Temple's bound for H₅⁴⁺ as a bow tie

Nucleus 1 (charge 1) is at (0,0,0); nuclei 2,3 (charge 1) are at height z = 4, 2 from the z axis, at azimuths 0° and 180°; nuclei 4,5 (charge 1) are at height z = −4, 2 from the z axis, at azimuths 0° and 180°. They are held fixed. An electron in ℝ³, at distances r₁, …, r₅ from them, has H = −½Δ − 1/r₁ − … − 1/r₅ in atomic units. We enclose its ground energy E from a trial function's mean ⟨H⟩ and variance σ².

Bounds are rounded outwards (lower ones down, upper ones up), and gaps come from the printed numbers. Each basis's ⟨H⟩ and Eckart's numerator are rounded up, and ρ and Eckart's denominator down.

The point group D₂h makes the sites within {2–5} equivalent. The distances, which the sums use unrounded, are
site | to 1 | to 2 | to 3 | to 4 | to 5 | others' charge/distance, summed | ⟨H⟩ in its 1s orbital
1 | 0 | 4.47 | 4.47 | 4.47 | 4.47 | 0.894 | −1.39
2 | 4.47 | 0 | 4 | 8 | 8.94 | 0.710 | −1.21

The ground state has no node, so the group leaves it unchanged, and all trial functions below are invariant too. If ρ is at most the next level of that symmetry, then ⟨(H−E)(H−ρ)⟩ ≥ 0, so E ≥ ⟨H⟩ − σ²/(ρ − ⟨H⟩) once ⟨H⟩ < ρ. Birman–Schwinger with N Sturmian shells on each of the 5 sites and a bounded tail certifies these floors under the first three such levels:
N | lowest | second | third | time
2 | −2.73 | −2.73 | −1.74 | 40 ms
4 | −1.68 | −1.64 | −1.11 | 30 ms
6 | −1.47 | −1.38 | −0.884 | 40 ms
8 | −1.44 | −1.29 | −0.818 | 0.1 s
12 | −1.42 | −1.26 | −0.800 | 0.4 s
18 | −1.412 | −1.240 | −0.7959 | 7.3 s
So take ρ = −1.24.

As a first trial function u, add up
2e^(−0.08r₁²) + 10e^(−0.4r₁²) + 8e^(−2.5r₁²);
e^(−0.4rᵢ²) + e^(−2.5rᵢ²) for i = 2–5.
With T = −½Δ and V = T − H, normalized u has ⟨T⟩ = 0.451, ⟨V⟩ = 1.844, ‖Tu‖² = 0.767, 2⟨Tu,Vu⟩ = 2.821 and ⟨V²⟩ = 4.231. So ⟨H⟩ is in [−1.394, −1.393] and σ² = ‖Hu‖² − ⟨H⟩² ≈ 0.767 − 2.821 + 4.231 − 1.943, from unrounded integrals, is at most 0.234, which gives E ≥ −1.394 − 0.234/0.153 ≥ −2.93.

Now give each site Gaussians with exponents 0.02×2.5ʲ, j = 0–31 for s, 1–10 for p, 1–6 for d and 2–4 for f, and keep their combinations of that symmetry; the interval integrals take 4.4 s. Temple uses the Ritz vector, and Lehmann's bound is Temple's maximized over the basis, which grows in j or in angular momentum, whichever gives the smaller σ². The split is the percentage of σ² within 0.12 of a site, from 0.12 to 1.2, and beyond 1.2 (uncertified).
basis | size | ⟨H⟩ | σ² ≤ | split | Temple | Lehmann | its gap/(−E)
s, j≤3 | 8 | −1.352 | 0.237 | 35/54/11 | −3.47 | −3.13 | 126%
s, j≤6 | 14 | −1.402 | 0.190 | 84/14/2 | −2.58 | −2.28 | 62%
s, j≤10 | 22 | −1.404 | 0.0420 | 89/2/9 | −1.67 | −1.64 | 17%
s, j≤15 | 32 | −1.4045 | 0.00834 | 48/8/44 | −1.456 | −1.449 | 3.2%
s, j≤20 | 42 | −1.4045 | 0.00475 | 9/13/78 | −1.434 | −1.423 | 1.3%
sp, j≤20 | 62 | −1.4080 | 0.00258 | 19/11/70 | −1.424 | −1.420 | 0.85%
spd, j≤20 | 92 | −1.40940 | 0.000485 | 84/4/12 | −1.4123 | −1.4120 | 0.18%
spd, j≤25 | 102 | −1.409408 | 0.000128 | 40/15/45 | −1.41017 | −1.40996 | 0.039%
spdf, j≤25 | 114 | −1.409421 | 7.87×10⁻⁵ | 60/14/26 | −1.40989 | −1.40977 | 0.025%
spdf, j≤31 | 126 | −1.409421 | 4.30×10⁻⁵ | 26/27/47 | −1.40968 | −1.40955 | 0.0092%
In the last row Temple's bound is 4.30×10⁻⁵/0.169 ≈ 0.00025 under ⟨H⟩, and beats the Sturmian floor −1.412.

Raising the top exponent from 191 to 18626 divides σ² by 5.0 and lifts Temple's bound by 0.21, while the unrounded ⟨H⟩ moves by 7×10⁻⁶. A missing cusp costs variance in proportion to (charge × ψ)² at the site. The best ψ has |ψ| = 0.52 at {1} and |ψ| = 0.083 at {2–5}, which, counting every site, predicts shares of 91% and 9%; within 0.12 of the sites, the row s, j≤10 has 92% and 8%.

Leaving out some of the 126 functions moves the two unrounded bounds as follows:
left out | ⟨H⟩ rises by | Lehmann falls by
j>10 | 7.4×10⁻⁶ | 0.19
exponents up to 0.05 | 4.1×10⁻⁶ | 3.7×10⁻⁵
p | 0.00044 | 0.0019
d | 0.0011 | 0.0064
f | 1.4×10⁻⁵ | 0.00019
those on {1} | 0.087 | 0.026
those on {2–5} | 0.0083 | 0.0043

The second level's floor from N = 4, −1.64, is under E itself and can't serve as ρ. With ρ = −1.38 from N = 6, Temple's last gap would be 0.0015 in place of 0.00025. Ignoring symmetry, ρ couldn't exceed the first excited level, about −1.278 (uncertified), which would widen the gap at least 1.2-fold. Lehmann's method with two levels under ρ = −0.796 gives E ≥ −1.40946. Its floor for the second level of this symmetry, with the second Ritz value, puts that level in [−1.235322, −1.235294], which is [0.174099, 0.174166] above E. By Eckart's inequality, at most (⟨H⟩ − E)/(ρ − E) ≤ 3.9×10⁻⁵/0.169 ≤ 0.00024 of the last Ritz vector's squared norm lies outside the true state. Altogether −1.40946 ≤ E ≤ −1.409421.